Two-dimensional OH⁸⁺ at a bond length of 0.15: a moment bootstrap for the energy, and which identities to add

An electron moves in the xz plane around two fixed nuclei on the z axis: A, of charge 8, at z = −0.075, and B, of charge 1, at z = 0.075. Its distances are a from A and b from B. E is the ground-state energy. In atomic units, without the constant Coulomb energy between A and B,
  H = −∇²/2 + V, with V = −8/a − 1/b.
A large variational calculation gives E ≈ −135.309 (computed), and the continuum starts at 0. The task is to prove a lower bound without a basis set.

The configurations are |a − b| ≤ 0.15 ≤ a + b. Let c = (a² + b² − 0.0225)/(2ab), the cosine of the angle between the directions to A and B. The lowest state is unique and has no nodes, so it is a function of a and b. With Δ = ∇²,
  |∇a|² = 1, |∇b|² = 1, ∇a·∇b = c, Δa = 1/a, Δb = 1/b.

Let ψ be the lowest state, ⟨X⟩ the mean of X with weight |ψ|², and g = ∇ ln ψ. For any function f, ⟨f(H − E)⟩ = 0, which after integrating by parts reads
  ⟨f|g|²/2 + f(V − E) − Δf/4⟩ = 0.
For any vector field Y, integrating by parts gives
  ⟨Y·g + div Y/2⟩ = 0,
where div(h∇v) = ∇h·∇v + hΔv. Here Y and ∇f must stay bounded near the charges, have no jumps, and grow at most like a power, so that no boundary term is left. The bootstrap keeps a few of these identities, forgets that they come from a wave function, and allows any probability distribution of the configuration and of g that satisfies them. The bound is the lowest energy of any allowed distribution. An identity that this distribution already satisfies can't improve it alone. One that it violates may not either, if other distributions tie with it. To prove a bound, add the identities with multipliers, so that f and Y become sums. Completing the square in g gives
  ⟨f(V − E) − Δf/4 + div Y/2 − |Y|²/(2f)⟩ ≤ 0, provided that f ≥ 0.
So if the function in these brackets is nowhere negative with E₀ in place of E, then (E − E₀)⟨f⟩ ≥ 0, and E ≥ E₀. “Proved” means that this was verified rigorously for all configurations by Bernstein subdivision. Proved bounds are rounded down, and the gaps and their percentages come from the bounds and E as printed. Limits are for ε → 0⁺, and a vanishing probability can still add to a mean that is large there. The distributions are rounded, so they meet even the kept identities only to within about 3% of their terms.

Each round scans a list of 28 simple identities for single additions, taking each f with its matching Y. It also looks for groups, by adding all the identities up to some degree and, if they gain, dropping the least useful in turn. It sets aside additions that gain too little, are numerically doubtful, or would bring more than 6 new identities or 17 in all. Of the rest it keeps the one with the largest estimate of ln(old gap/new gap)/(n + 1), even if another has a better bound. Here n is the number of identities added, and the gap is to the computed E. Any other additions shown are picked afterwards, and only if their bounds are worse and don't nearly tie. The tests on the distributions also come afterwards, and play no part in the choice.

Start with (1), (2) and (3):
  (1) f = 1: ⟨|g|²⟩/2 − 8⟨1/a⟩ − ⟨1/b⟩ − E = 0.
  (2) Y = ∇a: ⟨∇a·g⟩ + ⟨1/a⟩/2 = 0.
  (3) Y = ∇b: ⟨∇b·g⟩ + ⟨1/b⟩/2 = 0.
With f = 1 and Y = 16∇a + 2∇b, E ≥ −162 is proved, which leaves a gap of 27 to the computed E.
The allowed distribution with the lowest energy is about this one (computed), which no wave function has:
  probability 1 at a = 0.1, b = 0.25 (on the axis, on the side of A), with g = −16∇a − 2∇b
  probability 32ε at a = 0.15 + ε, b = ε (at B), with g = −16∇a − 2∇b
  probability 26ε at a = ε, b = 0.15 + ε (at A), with g = −16∇a − 2∇b

Round 1. Some of the candidate identities, tested on this distribution with E = −162:
  (4) f = a²: ⟨a²|g|²⟩/2 − 1 − ⟨a²/b⟩ − 8⟨a⟩ − E⟨a²⟩ = 0.
    Here the left side is 1.62 − 1.00 − 0.76 − 0.80 + 1.62 ≈ 0.68.
  (5) Y = a²∇b: ⟨a²∇b·g⟩ + ⟨a²/b⟩/2 + ⟨ac⟩ = 0.
    Here the left side is −0.180 + 0.380 + 0.100 ≈ 0.300.
  (6) Y = a²∇a: ⟨a²∇a·g⟩ + 3⟨a⟩/2 = 0.
    Here the left side is −0.180 + 0.150 ≈ −0.030.
  (7) f = b²: ⟨b²|g|²⟩/2 − 1 − 8⟨b²/a⟩ − ⟨b⟩ − E⟨b²⟩ = 0.
    Here the left side is 10.1 − 1.0 − 9.7 − 0.3 + 10.1 ≈ 9.2.
  (8) Y = b²∇a: ⟨b²∇a·g⟩ + ⟨b²/a⟩/2 + ⟨bc⟩ = 0.
    Here the left side is −1.13 + 0.61 + 0.25 ≈ −0.27.
  (9) Y = b²∇b: ⟨b²∇b·g⟩ + 3⟨b⟩/2 = 0.
    Here the left side is −1.13 + 0.38 ≈ −0.75.
  (10) f = a: ⟨a|g|²⟩/2 − ⟨1/a⟩/4 − 8 − ⟨a/b⟩ − E⟨a⟩ = 0.
    Here the left side is 16.2 − 9.0 − 8.0 − 5.2 + 16.2 ≈ 10.2.
  (11) Y = a∇a: ⟨a∇a·g⟩ + 1 = 0.
    Here the left side is −1.80 + 1.00 ≈ −0.80.
  (12) Y = a∇b: ⟨a∇b·g⟩ + ⟨a/b⟩/2 + ⟨c⟩/2 = 0.
    Here the left side is −1.80 + 2.60 + 0.50 ≈ 1.30.
  (13) f = b: ⟨b|g|²⟩/2 − ⟨1/b⟩/4 − 1 − 8⟨b/a⟩ − E⟨b⟩ = 0.
    Here the left side is 40.5 − 9.0 − 1.0 − 51.2 + 40.5 ≈ 19.8.
  (14) Y = b∇a: ⟨b∇a·g⟩ + ⟨b/a⟩/2 + ⟨c⟩/2 = 0.
    Here the left side is −4.50 + 3.20 + 0.50 ≈ −0.80.
  (15) Y = b∇b: ⟨b∇b·g⟩ + 1 = 0.
    Here the left side is −4.50 + 1.00 ≈ −3.50.
Adding identities to those kept so far would give (computed):
  (4), (5) and (6): E ≥ −137.2
  (7), (8) and (9): E ≥ −145.3
  (10), (11) and (12): E ≥ −140.9
  (13), (14) and (15): E ≥ −140.2
Keep (4), (5) and (6). Leaving one of them out would give, for example (computed):
  (4) and (5) alone: E ≥ −139.7
  (4) and (6) alone: no gain (meaning under about 1% of what is left to gain)
With f = 1 + 0.2a² and Y = (16 − 82a²)∇a + (0.182 + 81.2a²)∇b, E ≥ −137.23 is proved, which leaves a gap of 1.9.

Round 2. Adding identities to those kept so far would give (computed):
  (12) and (13): E ≥ −136.36
  (11): E ≥ −137.05
  (14): E ≥ −137.15
Keep (12) and (13). Leaving one of them out would give, for example (computed):
  (13) alone: E ≥ −137.16
  (12) alone: E ≥ −137.02
With f = 1 + 0.16b + 0.122a² and Y = (16.386 − 64a²)∇a + (0.154 + 3.6a + 62a²)∇b, E ≥ −136.39 is proved, which leaves a gap of 1.1.
The allowed distribution with the lowest energy is about this one (computed), which no wave function has:
  probability 0.382 at a = 0.044, b = 0.106 (between A and B, on the side of A), with g = −16∇a − 0.43∇b
  probability 0.38 at a = 0.08, b = 0.23 (on the axis, on the side of A), with g = −15.4∇a − 0.81∇b
  probability 0.19 at a = 0.0106, b = 0.1606 (on the axis, on the side of A), with g = −16∇a − 0.19∇b
  probability 0.048 at a = 0.225, b = 0.075 (on the axis, on the side of B), with g = −12.9∇a − 4.03∇b
  probability 1.3ε at a = 0.15 + ε, b = ε (at B), with g = −14.9∇a − 2.1∇b

Round 3. Some of the candidate identities, tested on this distribution with E = −136.39:
  (16) f = a³: ⟨a³|g|²⟩/2 − 9⟨a⟩/4 − ⟨a³/b⟩ − 8⟨a²⟩ − E⟨a³⟩ = 0.
    Here the left side is 0.108 − 0.135 − 0.013 − 0.045 + 0.106 ≈ 0.021.
  (17) Y = a³∇a: ⟨a³∇a·g⟩ + 2⟨a²⟩ = 0.
    Here the left side is −0.0129 + 0.0112 ≈ −0.0017.
  (18) Y = a³∇b: ⟨a³∇b·g⟩ + ⟨a³/b⟩/2 + 3⟨a²c⟩/2 = 0.
    Here the left side is −0.0119 + 0.0064 + 0.0062 ≈ 0.0007.
  (9) as above.
    Here the left side is −0.343 + 0.243 ≈ −0.100.
  (8) as above.
    Here the left side is −0.477 + 0.406 + 0.081 ≈ 0.010.
  (14) as above.
    Here the left side is −2.60 + 2.45 + 0.12 ≈ −0.03.
  (11) as above.
    Here the left side is −0.97 + 1.00 ≈ 0.03.
Adding identities to those kept so far would give (computed):
  (16), (17) and (18): E ≥ −135.73
  (9): E ≥ −136.30
  (8): E ≥ −136.34
  (14): E ≥ −136.28
  (11): no gain
Keep (16), (17) and (18). Leaving one of them out would give, for example (computed):
  (16) and (18) alone: E ≥ −135.90
  (16) and (17) alone: E ≥ −136.34
With f = 1 + 0.228b + 1.81a² + 3.5a³ and Y = (16.557 + 37a² − 350a³)∇a + (0.101 + 7.3a − 13a² + 400a³)∇b, E ≥ −135.75 is proved, which leaves a gap of 0.44.
The allowed distribution with the lowest energy is about this one (computed), which no wave function has:
  probability 0.2626 at a = 0.087, b = 0.185 (on the side of A), with g = −15.7∇a − 0.85∇b
  probability 0.24 at a = 0.0172, b = 0.1672 (on the axis, on the side of A), with g = −15.9∇a − 0.22∇b
  probability 0.23 at a = 0.0635, b = 0.0865 (between A and B, on the side of A), with g = −16.2∇a − 0.6∇b
  probability 0.13 at a = 0.115, b = 0.265 (on the axis, on the side of A), with g = −15.2∇a − 1.3∇b
  probability 0.11 at a = 0.0105, b = 0.1395 (between A and B, on the side of A), with g = −16∇a − 0.17∇b
  probability 0.027 at a = 0.174, b = 0.024 (on the axis, on the side of B), with g = −14.7∇a − 2.9∇b
  probability 0.0004 at a = 0.69, b = 0.68 (on the side of B), with g = 25.5∇a − 41.2∇b

Round 4. Some of the candidate identities, tested on this distribution with E = −135.75:
  (19) f = a²b: ⟨a²b|g|²⟩/2 − ⟨a²/b⟩/4 − ⟨b⟩ − ⟨a²⟩ − 8⟨ab⟩ − ⟨ac⟩ − E⟨a²b⟩ = 0.
    Here the left side is 0.144 − 0.016 − 0.159 − 0.006 − 0.085 − 0.022 + 0.145 ≈ 0.001.
  (20) Y = a²b∇a: ⟨a²b∇a·g⟩ + 3⟨ab⟩/2 + ⟨a²c⟩/2 = 0.
    Here the left side is −0.0172 + 0.0159 + 0.0015 ≈ 0.0002.
  (21) Y = a²b∇b: ⟨a²b∇b·g⟩ + ⟨a²⟩ + ⟨abc⟩ = 0.
    Here the left side is −0.0127 + 0.0057 + 0.0061 ≈ −0.0009.
  (15) as above.
    Here the left side is −1.18 + 1.00 ≈ −0.18.
  (10) as above.
    Here the left side is 8.27 − 8.09 − 8.00 − 0.58 + 8.51 ≈ 0.11.
  (11) as above.
    Here the left side is −1.02 + 1.00 ≈ −0.02.
Adding identities to those kept so far would give (computed):
  (15): E ≥ −135.71
  (19), (20) and (21): E ≥ −135.58
  (10) and (11): E ≥ −135.66
Keep (19), (20) and (21). Leaving one of them out would give, for example (computed):
  (19) and (20) alone: E ≥ −135.62
  (19) and (21) alone: E ≥ −135.67
With f = 1 + 0.057b − 2.16a² − 17.3a³ + 24a²b and Y = (16.1402 − 98a² − 470a³ + 600a²b)∇a + (0.087 + 4a + 50.2a² + 80a³ − 100a²b)∇b, E ≥ −135.6 is proved, which leaves a gap of 0.29.

Round 5. Adding identities to those kept so far would give (computed):
  (15): E ≥ −135.495
  (14): no gain
  (8): E ≥ −135.488
Keep (8). With f = 1 + 0.21b − 1.72a² − 15.5a³ + 20.4a²b and Y = (16.2133 − 122.6a² + 13b² − 300a³ + 700a²b)∇a + (0.2216 + 3.14a + 73.5a² − 20a³ − 300a²b)∇b, E ≥ −135.495 is proved, which leaves a gap of 0.19.

Round 6. Adding identities to those kept so far would give (computed):
  (10) and (11): E ≥ −135.479
  (11): E ≥ −135.483
  (15): E ≥ −135.456
Keep (15). With f = 1 + 0.057b − 2.07a² − 15.8a³ + 21.3a²b and Y = (15.9578 − 106.7a² + 8b² − 340a³ + 600a²b)∇a + (0.2202 + 1.8a − 0.37b + 62.7a² + 50a³ − 220a²b)∇b, E ≥ −135.462 is proved, which leaves a gap of 0.15.

Round 7. Some of the candidate identities:
  (22) Y = ab∇a: ⟨ab∇a·g⟩ + ⟨b⟩ + ⟨ac⟩/2 = 0.
Adding identities to those kept so far would give (computed):
  (10) and (11): E ≥ −135.453
  (14): no gain
  (22): E ≥ −135.450
  (9): E ≥ −135.434
Keep (9). With f = 1 − 0.025b − 2.997a² − 16.9a³ + 26.7a²b and Y = (15.8278 − 124a² + 5b² − 360a³ + 700a²b)∇a + (0.2529 + 1.1a − 1.1b + 69.1a² + 2b² + 20a³ − 200a²b)∇b, E ≥ −135.44 is proved, which leaves a gap of 0.13.

With 17 identities, the gap is 0.49% of the first one, and 0.097% of the binding energy.